Completing the square for Li₂He₂H¹⁰⁺ as a piece of the body-centred cubic lattice

Nuclei 1–5, of charges 2, 1, 3, 3, 2, are fixed at (0,0,1), (0,2,1), (1,1,0), (1,1,2) and (2,2,1), in units of 1.2/√3. An electron in ℝ³, at distances r₁, …, r₅ from them, has H = −½Δ − 2/r₁ − 1/r₂ − 3/r₃ − 3/r₄ − 2/r₅ in atomic units. We bound its ground energy E from below by an inequality that holds point by point.

Bounds are rounded outwards (lower ones down, upper ones up), and the proved floor on W also leaves a small margin. Gaps, and the percentages of them closed, come from the printed numbers.

For any real vector field F, ‖∇ψ + Fψ‖² ≥ 0 shows that E is at least the infimum of W = V + ½div F − ½|F|², V being H's potential. With unit vectors uᵢ pointing away from the nuclei, div uᵢ = 2/rᵢ. So F = 2u₁ + u₂ + 3u₃ + 3u₄ + 2u₅ cancels V exactly, but reaches |F| = 11 far away and proves only E ≥ −60.5.

The point group C₂v makes the sites within {1,5} and {3,4} equivalent. The distances are
site | to 1 | to 2 | to 3 | to 4 | to 5
1 | 0 | 1.39 | 1.2 | 1.2 | 1.96
2 | 1.39 | 0 | 1.2 | 1.2 | 1.39
3 | 1.2 | 1.2 | 0 | 1.39 | 1.2

Keep those cusps but let F = Σ fᵢuᵢ weaken with tᵢ = rᵢ/(rᵢ + 1). Then V + ½div F = Σ [(fᵢ − Zᵢ)/rᵢ + ½uᵢ·∇fᵢ], Zᵢ being the charges. Tuning the coefficients, and then searching among round ones nearby, gives
f₁ = 2 − 5.4t₁ − 8.3t₁² + 0.5t₁t₂ + 0.9t₁(t₃+t₄) + 1.5t₁t₅,
f₂ = 1 − 0.2t₂ − 3.3t₂² − 0.1t₂(t₁+t₅) + 0.6t₂(t₃+t₄),
f₃ = 3 − 5.3t₃ − 0.8t₃² + 4.2t₃(t₁+t₅) + 2.7t₃t₂ + 3.1t₃t₄,
and the others by symmetry. Far away every t is 1, so Σ fᵢ = 2×(−7.9) + (−1.5) + 2×11.1 = 4.9 and W = −12.005. At some nearer points, in floating point, with W from the two rounded columns before it:
point | all tᵢ | all fᵢ | V + ½div F | ½F² | W
centroid | 0.50 0.44 0.42 0.42 0.50 | −1.91 0.45 3.44 3.44 −1.91 | −11.107 | 0.225 | −11.332
midway 2–3 | 0.53 0.38 0.38 0.53 0.53 | −2.29 0.63 3.59 3.50 −2.29 | −9.522 | 1.913 | −11.435
midway 1–3 | 0.38 0.53 0.38 0.53 0.60 | −0.45 0.19 3.60 3.52 −3.26 | −9.909 | 1.495 | −11.404
midway 1–2 | 0.41 0.41 0.49 0.49 0.61 | −0.78 0.57 3.60 3.60 −3.31 | −9.693 | 2.285 | −11.978
midway 3–4 | 0.49 0.49 0.41 0.41 0.49 | −1.85 0.29 3.46 3.46 −1.85 | −11.024 | 0.041 | −11.065
At a nucleus W stays finite, but can depend on the direction of approach: −11.26 ± 0.62 at 1, −9.05 ± 0.19 at 2 and −11.57 ± 0.49 at 3. The lowest value that a search finds is −12.066, at the distances 1.2, 1.4, 0.36, 1.3, 1.2 from the nuclei. Points prove nothing between them, so interval arithmetic covers space, up to symmetry, with about 300000 boxes, and proves W ≥ −12.08 in all of them and beyond. Hence E ≥ −12.08.

W is concave in the coefficients, so tuning them is a convex problem. The proved floors below come from unrounded coefficients, tuned with a penalty on their size and a margin far away to spare boxes; the last column is the optimum without those, on sample points and uncertified. If ten million boxes give no proof, the penalty is raised, and the table counts only the last try. Gaps are measured from the top of −11.617 ≤ E ≤ −11.579, which 14 Sturmian shells give in 3.0 s.
terms in fᵢ | coefficients | E ≥ | gap/(−E) | boxes | time | optimum
tᵢ | 3 | −18.7 | 61% | 2000 | 0.7 s | −18.4
up to tᵢ² | 6 | −17.1 | 48% | 50000 | 1.0 s | −16.9
up to tᵢ⁴ | 12 | −12.9 | 11% | 100000 | 1.1 s | −12.8
up to tᵢ², tᵢtⱼ | 14 | −12.02 | 3.8% | 700000 | 6.2 s | −12.00
up to tᵢ³, tᵢtⱼ | 17 | −11.96 | 3.3% | 300000 | 3.4 s | −11.94
up to tᵢ⁴, tᵢtⱼ, tᵢ²tⱼ, tᵢtⱼ² | 36 | −11.699 | 1.0% | 7000000 | 43 s | −11.670

From the optimum −16.9, two more powers of tᵢ close 77% of the gap, and the products tᵢtⱼ instead close 92%. Leaving out one product and its symmetric partners lowers the optimum −12.00 to −12.09 for t₃t₄ (1.39 apart), but widens the fourth row's optimal gap by under a fifth for t₁t₂ (1.39 apart), t₁t₃ (1.2 apart), t₁t₅ (1.96 apart) or t₂t₃ (1.2 apart).